A strict-correlation bound on the ground state of three electrons hopping on 9 sites of a honeycomb lattice

A finite lattice model has three spin-½ electrons, at most two per site. Along two unit vectors at 60°, the sites are A (2,0), B (3,0), C (0,1), D (1,1), E (3,1), F (1,2), G (2,2), H (0,3), J (2,3):

     A B
  C D   E
     F G
    H   J

The softened Coulomb pair energy 200/√(r² + 1) is rounded to w = 141, 100, 89, 71, 63, 55 at squared distances r² = 1, 3, 4, 7, 9, 12. A pair on one site has w = 200. An attraction −w to each of F and J (−200 on the site itself) gives the rounded site energies v = A −163, B −160, C −155, D −212, E −200, F −300, G −282, H −230, J −300. With n_i counting the particles on site i, the Hamiltonian is Ĥ = T + Σ v_i n_i + W, where W is the total repulsion and T hops with amplitude −t = −20 along the bonds AB, AD, BE, CD, DF, EG, FG, FH, GJ. E₀ is its lowest eigenvalue.

Bounds are rounded outwards (lower ones down, upper ones up). Gaps come from the printed numbers.

The pair energies are
    A   B   C   D   E   F   G   H   J
A 200 141 100 141 100 100  89  71  63
B     200  71 100 141  89 100  63  71
C         200 141  63 100  71  89  55
D             200  89 141 100 100  71
E                 200 100 141  71 100
F                     200 141 141 100
G                         200 100 141
H                             200  89
J                                 200

Upper bounds. Without hopping, a best configuration (list of occupied sites) is AFJ, with repulsion 100 + 63 + 100 = 263 and site energy −763, so E₀ ≤ −500. A trial vector from diagonalizing 324 states of least |S_z| gives E₀ ≤ −577.01, with ⟨n⟩ = A 0.07, B 0.03, C 0.05, D 0.32, E 0.07, F 0.95, G 0.33, H 0.19, J 0.99. Gaps are relative to the 77.01 that hopping gains.

Lower bounds. For any potential u, Ĥ = (T + Σ (v_i + u_i) n_i) + (W − Σ u_i n_i). The first part describes free fermions, and is at least the sum of its lowest filled levels, which are rounded down here. The second is classical, and is at least its minimum over the 156 configurations.
1. Take u = 0. The filled levels sum to −2·324.91 − 304.42 = −954.24. The classical minimum is 197, at BCJ. So E₀ ≥ −757.24 (gap 234%).
2. Take u = −v, which leaves bare hopping. The filled levels sum to −2·45.28 − 28.29 = −118.85. The classical minimum is 263 − 763 = −500, at AFJ (tied with BFJ, CFJ, DFJ, EFJ, FFJ, FGJ, FHJ and FJJ). So E₀ ≥ −618.85 (gap 54%).
3. Take the mean field of the trial occupations, Σ_{j≠i} w_ij ⟨n_j⟩ + 100⟨n_i⟩, rounded and shifted: u = (16, 5, 0, 61, 51, 81, 127, 69, 43). The filled levels sum to −2·261.40 − 234.30 = −757.10. The classical minimum is 300 − 257 = 43, at DGH. So E₀ ≥ −714.10 (gap 178%).
4. Maximize over u, which is Kohn–Sham theory with the strictly correlated functional, and round: u = (8, 5, 0, 57, 45, 127, 127, 75, 110). The filled levels sum to −2·208.96 − 195.29 = −613.21. The classical minimum is 263 − 245 = 18, at AFJ (tied with 9 others). So E₀ ≥ −595.21 (gap 24%).

Before u is rounded, mixtures of the free ground states and of the classical minima share one density, A 0.12, B 0.05, C 0.07, D 0.35, E 0.10, F 0.72, G 0.47, H 0.11, J 1.00 (uncertified; rounding makes them total 2.99). The determinant of the filled levels is itself a trial state, with energy at most −558.3. The gap of 18.20 has two sources: the trial vector lies 8.23 above step 4's sum of levels and 9.97 above its classical minimum. Eight of the vector's likeliest configurations are
configuration | repulsion W | Σu | W − Σu above its minimum | probability
DFJ | 141 + 71 + 100 = 312 | 294 | 0 | 0.172
FFJ | 200 + 100 + 100 = 400 | 364 | 18 | 0.169
FGJ | 141 + 100 + 141 = 382 | 364 | 0 | 0.153
FHJ | 141 + 100 + 89 = 330 | 312 | 0 | 0.077
DGJ | 100 + 71 + 141 = 312 | 294 | 0 | 0.067
AFJ | 100 + 63 + 100 = 263 | 245 | 0 | 0.049
EFJ | 100 + 100 + 100 = 300 | 282 | 0 | 0.044
DHJ | 100 + 71 + 89 = 260 | 242 | 0 | 0.036

Changing the hopping, with u optimized anew and each gap relative to that hopping's gain:
t | E₀ ≥, with u = 0 | E₀ ≥, best u | E₀ ≤ | gap
3 | −705.3 | −514.03 | −509.22 | 52%
8 | −716.3 | −537.40 | −527.24 | 37%
20 | −757.3 | −595.21 | −577.01 | 24%
30 | −798.1 | −645.99 | −622.74 | 19%
80 | −1042.8 | −915.69 | −882.50 | 8.7%
300 | −2304.8 | −2195.35 | −2158.36 | 2.2%